Closed-walk bounds for the Kitaev model on a modulated star lattice, K = (3, 2, 1)

Spins 1/2, with their three Pauli matrices Γ, sit on an infinite star lattice with a periodic pattern of couplings. Its 2D cell has six sites (A1 to A3, B1 to B3), and B2(0,1) is B2 shifted by (0,1) cells. Each cell's nine bonds form three symmetry classes:
class 1, K₁ = 3: A1–A2, A1–A3, A2–A3 (making triangles)
class 2, K₂ = 2: B1–B2, B1–B3, B2–B3 (making triangles)
class 3, K₃ = 1: A1–B1, A2–B2(0,1), A3–B3(1,0) (making dimers)
A site uses a different Γ for each of its bonds in H = Σ K ΓᵢΓⱼ. Bound the ground-state energy per site, e, without assuming a flux sector.

Bounds are rounded outwards (lower ones down, upper ones up). Gaps come from the printed bounds.

Kitaev's mapping turns H into free Majorana fermions with conserved bond signs uᵢⱼ = −uⱼᵢ = ±1. For the best signs, e = −⟨|ε|⟩/2, averaged over the eigenvalues ε of Mᵢⱼ = iKuᵢⱼ. Row sums show |ε| ≤ 7. The moments μₙ = ⟨εⁿ⟩ count closed walks, and odd loops cancel against their reverses. Let w₁, w₂, w₃, w₄, w₅ be the mean product of iu around these loops, from −1 (π flux) to 1:
w₁: A1–A3–B3(1,0)–B2(1,0)–A2(1,−1)–A1(1,−1)–B1(1,−1)–B3(1,−1)–A3(0,−1)–A2(0,−1)–B2–B1, one dodecagon a cell
w₂: A1–A2–A3–B3(1,0)–B2(1,0)–A2(1,−1)–A1(1,−1)–B1(1,−1)–B3(1,−1)–A3(0,−1)–A2(0,−1)–B2–B3–B1, six 14-site loops a cell
w₃: A1–A2–B2(0,1)–B1(0,1)–A1(0,1)–A3(0,1)–B3(1,1)–B2(1,1)–A2(1,0)–A3(1,0)–A1(1,0)–B1(1,0)–B3(1,0)–A3, three 14-site loops a cell
w₄: A1–A2–A3–B3(1,0)–B2(1,0)–A2(1,−1)–A1(1,−1)–B1(1,−1)–B2(1,−1)–B3(1,−1)–A3(0,−1)–A2(0,−1)–B2–B1, three 14-site loops a cell
w₅: A1–A3–B3(1,0)–B1(1,0)–B2(1,0)–A2(1,−1)–A1(1,−1)–B1(1,−1)–B3(1,−1)–A3(0,−1)–A2(0,−1)–B2–B3–B1, three 14-site loops a cell
With ΣK² = 19 at A1 and 9 at B1,
  μ₂ = 14
  μ₄ = 344
  μ₆ = 9433
  μ₈ = 271952
  μ₁₀ = 8018054
  μ₁₂ = 238779073 + 864w₁
  μ₁₄ = 7144883606 + 123984w₁ + 36288w₂ + 27216w₃ + 18144w₄ + 12096w₅
  μ₁₆ = 214348446176 + 10495872w₁ + 5184000w₂ + 3888000w₃ + 2592000w₄ + 1728000w₅ + 642816v
where −1 ≤ v ≤ 1 averages the 15 further loops a cell that 16 steps can trace.

Cauchy–Schwarz gives e ≥ −√μ₂/2 ≥ −1.8709. An even polynomial that touches t = |ε| from above at 2 and 5 uses more:
  5900 + 2211t² − 68t⁴ + t⁶ − 6860t = (t − 2)²(t − 5)²(59 + 14t + t²) ≥ 0.
Averaging gives 6860⟨|ε|⟩ ≤ 22895 for any flux. So e ≥ −4579/2744 > −1.6688.

For a trial sector, take u = 1 along each bond as listed, but −1 on A2–B2(0,1), repeated in every cell. Then w₁ = −1, w₂ = 1, w₃ = 1, w₄ = 1 and w₅ = 1, and this sector has μ₄ = 344 and μ₆ = 9433. Hölder's inequality gives e ≤ −√(μ₂³/μ₄)/2 ≤ −1.4121, and polynomials under |ε| of degree 8, 12, 16, 20 and 60 give −1.5101, −1.5203, −1.5424, −1.5598 and −1.5713. An uncertified band sum is −1.5720.

Any even polynomial above |ε| on [0, 7] bounds e from below once every loop is given its worst flux. A linear program picks one of each degree, and Sturm's theorem checks it. The last two columns describe the uncertified optimum.
degree | loop types | e ≥ | relative gap to −1.5713 | touches at t | w₁, w₂, w₃, w₄
2 | 0 | −1.8709 | 19% | 3.7 | –
4 | 0 | −1.7718 | 13% | 3.1, 7.0 | –
6 | 0 | −1.6634 | 5.9% | 1.8, 5.3 | –
8 | 0 | −1.6490 | 4.9% | 1.6, 5.1, 7.0 | –
10 | 0 | −1.5849 | 0.87% | 0.7, 3.5, 5.5 | –
12 | 1 | −1.5814 | 0.64% | 0.6, 3.5, 5.5, 7.0 | −1
14 | 5 | −1.5780 | 0.43% | 0.6, 3.4, 5.2, 5.5 | 1, 1, 1, 1
16 | 9 | −1.5776 | 0.40% | 0.6, 3.4, 4.9, 5.5, 7.0 | 1, 1, 1, 1
18 | 10 | −1.5762 | 0.31% | 0.5, 2.9, 3.5, 5.4, 5.6 | −1, 1, 1, 1
20 | 11 | −1.5761 | 0.31% | 0.5, 2.8, 3.5, 5.4, 5.6, 7.0 | −1, 1, 1, 1

The best lower bound is the table's entry for degree 20, from a separate polynomial that isn't printed. So −1.5761 ≤ e ≤ −1.5713. The 0.0048 between the bounds is too wide for this energy argument to fix the sign of w₁, w₂ or w₃. Only w₁, w₂ and w₃ were tested in this way.